Cutting a C₁₁H₁₁ anion with one hexagon into fragments: lower bounds in the Hubbard model

The neutral parent is C₁₁H₁₁, with the SMILES [CH2]c1ccc(C(=C)C=C)cc1. Its 11 carbons, numbered in that order, have one π orbital each, and the 11 bonds are 1–2–…–7, 8–9, 10–11, 2–11, 5–10 and 6–8. The Hamiltonian is H = −t Σ hᵢⱼ + U Σ nᵢ↑nᵢ↓, where hᵢⱼ = Σσ (c†ᵢσ cⱼσ + h.c.) hops along a bond. Here t = 1 and U = 2, so energies are in units of t.

We bound E₀, the lowest energy of this finite lattice model with 12 π electrons, using interacting pieces of at most six atoms.

Bounds are rounded outwards (lower ones down, upper ones up), unless marked “about”. Gaps and percentages come from the printed numbers.

From above, the best determinant found, which breaks spin symmetry with |n↑ − n↓| up to 0.54, gives −7.037 and a Lanczos vector of spin 0 over 213,444 determinants gives E₀ ≤ −7.826, with a hopping energy of −12.8. For a lower bound, put xᵢ = nᵢ − 1 and qᵢ = xᵢ²/2. Since Σxᵢ = 1, the on-site terms equal 2Σqᵢ + 1, and any multiple μ(Σxᵢ − 1) can be subtracted. If H is cut into pieces, E₀ is at least the sum of their lowest eigenvalues, each taken over all electron numbers N and spins S (Anderson's bound).

Start with the bonds. Each term is shared equally among those of the 11 pieces that contain it. Here μ = 1.8, which leaves a constant of 2.8. Like pieces share a row.

piece | how many | N, S | energy ≥
−h₁₂ + 2q₁ + (2/3)q₂ − 1.8x₁ − 0.6x₂ | 2 | 2, 0 | −1.622
−h₂₃ + (2/3)q₂ + q₃ − 0.6x₂ − 0.9x₃ | 5 | 2, 0 | −1.641
−h₃₄ + q₃ + q₄ − 0.9(x₃ + x₄) | 2 | 2, 0 | −1.562
−h₅₆ + (2/3)(q₅ + q₆) − 0.6(x₅ + x₆) | 1 | 2, 0 | −1.695
−h₈₉ + q₈ + 2q₉ − 0.9x₈ − 1.8x₉ | 1 | 3, 1/2 | −1.620

So E₀ ≥ 2.8 − 2×1.622 − 5×1.641 − 2×1.562 − 1.695 − 1.620 = −15.088. The pieces' ground states disagree: ⟨q₂⟩ is 0.203 in {2, 3} but 0.217 in {1, 2} (the symmetry-averaged trial state has 0.200). Moving a little of a term to the piece where it contributes the higher energy raises the sum.

The next table tunes the shares, then adds a free-electron piece that spans the whole graph (its minimum is −Σ|one-electron levels|), and then lets overlapping pieces trade terms Sᵢ·Sⱼ, xᵢxⱼ and longer hops that cancel in the sum. Each entry has its own tuned μ. A piece that lies inside a larger one is dropped. A linking piece is a bond that those rings miss, with its neighbours if that makes at most six.

pieces | how many | atoms in each | equal | tuned | free piece | trades | gap/hopping energy | seconds
bonds | 11 | 2 | −15.034 | −14.863 | −10.099 | −10.099 | 18% | 1.9
stars (an atom and its neighbours) | 8 | 3–4 | −9.391 | −8.758 | −8.705 | −8.568 | 5.8% | 2.7
connected triples | 14 | 3 | −10.577 | −9.955 | −9.175 | −9.050 | 9.6% | 3.5
hexagons with linking pieces | 4 | 4–6 | −8.955 | −8.307 | −8.307 | −8.132 | 2.4% | 15
connected sets of four | 19 | 4 | −10.428 | −8.608 | −8.585 | −8.283 | 3.6% | 11
bonds with all their neighbours | 8 | 4–6 | −9.349 | −8.448 | −8.434 | −8.099 | 2.1% | 14

For the bonds with all their neighbours, the three steps remove 59%, 1% and 22% of the equal shares' gap. Without the free piece, the tuned bonds do worse than simply dropping U, which gives about −13.62.

Here is a whole certificate on the hexagons with linking pieces, with the shares from the column “tuned” rounded. Here μ = 0.6, which leaves a constant of 1.6. A piece's slack is its mean in the trial state less its bound.

piece | copies | N, S | energy ≥ | slack
−h₁₂ − 0.6(h₂₃ + h₂,₁₁) + 2q₁ + 1.7q₂ − 0.6x₁ − 0.3x₂ | 1 | tie, 4 to 6 electrons | −1.969 | 0.066
−0.4(h₂₃ + h₂,₁₁) − (h₃₄ + h₁₀,₁₁) − 0.7(h₄₅ + h₅,₁₀) + 0.3q₂ + 2(q₃ + q₁₁) + 1.9(q₄ + q₁₀) + 0.8q₅ − 0.3x₂ − 0.6(x₃ + x₄ + x₁₀ + x₁₁) − 0.4x₅ | 1 | 7, 1/2 | −3.833 | 0.194
−0.3(h₄₅ + h₅,₁₀ + h₆₇) − 0.5h₅₆ − 0.1h₆₈ + 0.1(q₄ + q₁₀) + 0.9q₅ + 0.6(q₆ + q₇) − 0.2(x₅ + x₆ + x₇) | 1 | 7, 1/2 | −1.341 | 0.152
−0.5h₅₆ − 0.7h₆₇ − 0.9h₆₈ − h₈₉ + 0.3q₅ + 1.4(q₆ + q₇) + 2(q₈ + q₉) − 0.4(x₆ + x₇) − 0.6(x₈ + x₉) | 1 | 5, 1/2 | −2.796 | 0.101

So E₀ ≥ 1.6 − 1.969 − 3.833 − 1.341 − 2.796 = −8.339. The slacks add up to 0.513, which is this certificate's gap, and 38% of that lies in the piece on {2, 3, 4, 5, 10, 11}. The best entry in the table of all the cuts gives −8.099 ≤ E₀ ≤ −7.826.